The Hartree–Fock weight in trans-HCNH, from energy moments

HCNH is a chain H–C–N–H′ with dihedral angle τ (0° is cis), with z pointing from C to N and H in the yz plane on the +y side. It has C–H = 1.11 Å, C–N = 1.23 Å, N–H′ = 1.03 Å, ∠HCN = 125°, ∠H′NC = 119° and τ = 180°. Ĥ is the Coulomb Hamiltonian of 7 electrons (8 more are frozen) in 8 orbitals: 5a′² 6a′² 1a″² 7a′¹ of Hartree–Fock (ROHF) in cc-pVDZ, and the 4 virtual combinations closest to the STO-3G space. Its rounded integrals define a finite-basis problem, not the continuum one. Energies are in mEh, with totals counted from E(ROHF) = −93.404 Eh. The spin-averaged Fock levels are 5a′ −640 (36% on C), 6a′ −524 (78% on N), 1a″ −465 (60% on N), 7a′ −121 (77% on C), 2a″ 279 (61% on C), 8a′ 518 (38% on H′), 9a′ 695 (31% on C) and 10a′ 969 (55% on C). Percentages are uncertified weights of orbitals on atoms and, below, of vectors in excitations i → a of the ROHF determinant (only the largest are listed).

ψ is the lowest of 1204 ²A′ states (in Cs), with energy E₀. Bound w = |⟨Φ|ψ⟩|², for the ROHF determinant Φ, from its Lanczos coefficients a_k (diagonal) and b_k, which encode its energy moments, and a sharp floor under the second level. Bounds are rounded outwards. Widths are taken from the printed bounds; other table entries, intermediate steps and diagnostics use unrounded values.

As exceptions, (V/D)², the share of the variance and the share of the slack come from the printed numbers.

The second ²A′ level (76% 6a′ → 7a′), rounded down, is β = 165. A verified Cholesky factorization of Ĥ − β plus a rank-one term proves that only ψ lies below it (this step needs the whole matrix, and is not timed below). So w is Φ's whole weight below 165. These are the heaviest excitations in ψ, each with the norm V and mean energy D of its part of ĤΦ, and the first-order weight (V/D)² (all uncertified):
excitation | coupling V | energy D | (V/D)² | weight in ψ
1a″² → 2a″² | 149 | 821 | 0.033 | 0.020
6a′ 1a″ → 7a′ 2a″ | 116 | 904 | 0.016 | 0.013
6a′ → 7a′ | 0 | – | 0 | 0.0046
5a′ 1a″ → 2a″ 10a′ | 152 | 1772 | 0.0074 | 0.0038
1a″ → 2a″ | 16 | 273 | 0.0034 | 0.0034

Their V² make up 56% of the variance, b₁² = 324.46². With a₁ = 0, Cantelli's inequality gives w ≥ 165²/(165² + 324.46²) ≈ 0.205. Next, a₂ = 1787.11, so the Ritz values are 893.555 ∓ √(893.555² + 324.46²) = −57.08 and 1844.19. As E₀ is below the first, averaging (Ĥ − 1844.19)² in Φ gives w ≤ (324.46² + 1844.19²)/1901.27² ≈ 0.970 (Gauss). For the other side, the pivots of the Lanczos matrix minus β start from d₁ = −165, with d₂ = 1787.11 − 165 + 324.46²/165 = 2260.1. Closing the chain with a* = β + b₂²/d₂ = 165 + 775.88²/2260.1 = 431.4 makes β an eigenvalue, with the levels −126.3, 165 and 2179.7 (Gauss–Radau) and the lowest eigenvector (1, −0.3891, 0.5415). No spectrum with these moments has less weight below β (Chebyshev–Markov–Stieltjes), so w ≥ 1/(1 + 0.3891² + 0.5415²) ≈ 0.692.

Repeating this for 10 steps (6 ms to find a_k and b_k), the lowest levels also enclose E₀ (Lehmann, Ritz). The last column uses the uncertified w = 0.94003:
k | a_k | b_k | d_k | a* | E₀ ≥ | E₀ ≤ | w ≥ | w ≤ | width/(1 − w)
1 | 0 | 324 | −165 | −473 | −638.1 | 0 | 0.205 | 1 | 13
2 | 1787 | 776 | 2260 | 431 | −126.3 | −57.0 | 0.692 | 0.970 | 4.6
3 | 2413 | 1264 | 1982 | 971 | −83.7 | −65.4 | 0.856 | 0.958 | 1.7
4 | 2786 | 1331 | 1814 | 1141 | −74.4 | −68.2 | 0.908 | 0.950 | 0.70
5 | 3286 | 1567 | 2145 | 1310 | −71.5 | −69.2 | 0.928 | 0.947 | 0.32
6 | 3364 | 1798 | 2054 | 1739 | −70.56 | −69.57 | 0.9354 | 0.9444 | 0.15
7 | 3262 | 1710 | 1523 | 2084 | −70.32 | −69.82 | 0.9376 | 0.9428 | 0.087
8 | 3513 | 1524 | 1428 | 1790 | −70.22 | −69.98 | 0.9386 | 0.9415 | 0.048
9 | 3542 | 1451 | 1752 | 1367 | −70.153 | −70.055 | 0.9393 | 0.9407 | 0.023
10 | 2953 | 1445 | 1585 | 1482 | −70.125 | −70.082 | 0.93972 | 0.94038 | 0.011

At k = 3, 82% of the slack is in the lower bound, whose spectrum puts 0.11 at 165. The true second level has 0.0031, and the heaviest excited levels have 0.0031 at 165 (76% 6a′ → 7a′), 0.0062 at 254 (90% 1a″ → 2a″) and 0.011 at 796 (38% 1a″² → 2a″²), uncertified. Lowering β to 47 or −23 would leave w ≥ 0.662 or 0.226. Knowing E₀ = −70.11 would give Eckart's w ≥ 165/235.11 ≈ 0.701, and Gordon's w ≤ 1/(1 + (70.11/324.46)²) ≈ 0.956, and then [0.904, 0.947] at k = 2, [0.929, 0.944] at k = 3 and [0.9366, 0.9418] at k = 4.

Varying C–H, with new orbitals each time:
C–H | b₁ | a₂ | b₂ | β | w ≥ (Cantelli) | w at k = 2 | w later | heaviest excitation
1.00 Å | 329 | 1844 | 793 | 166 | 0.203 | [0.692, 0.971] | [0.9391, 0.9425] at k = 8 | 2.0% 1a″² → 2a″²
1.11 Å | 324 | 1787 | 776 | 165 | 0.205 | [0.692, 0.970] | [0.9386, 0.9415] at k = 8 | 2.0% 1a″² → 2a″²
1.30 Å | 322 | 1646 | 763 | 157 | 0.192 | [0.660, 0.966] | [0.9310, 0.9357] at k = 7 | 2.0% 1a″² → 2a″²
1.50 Å | 325 | 1524 | 781 | 131 | 0.139 | [0.570, 0.960] | [0.9160, 0.9188] at k = 8 | 1.9% 1a″² → 2a″²
1.80 Å | 329 | 1617 | 820 | 62 | 0.034 | [0.358, 0.964] | [0.8861, 0.8901] at k = 10 | 2.9% 6a′ → 8a′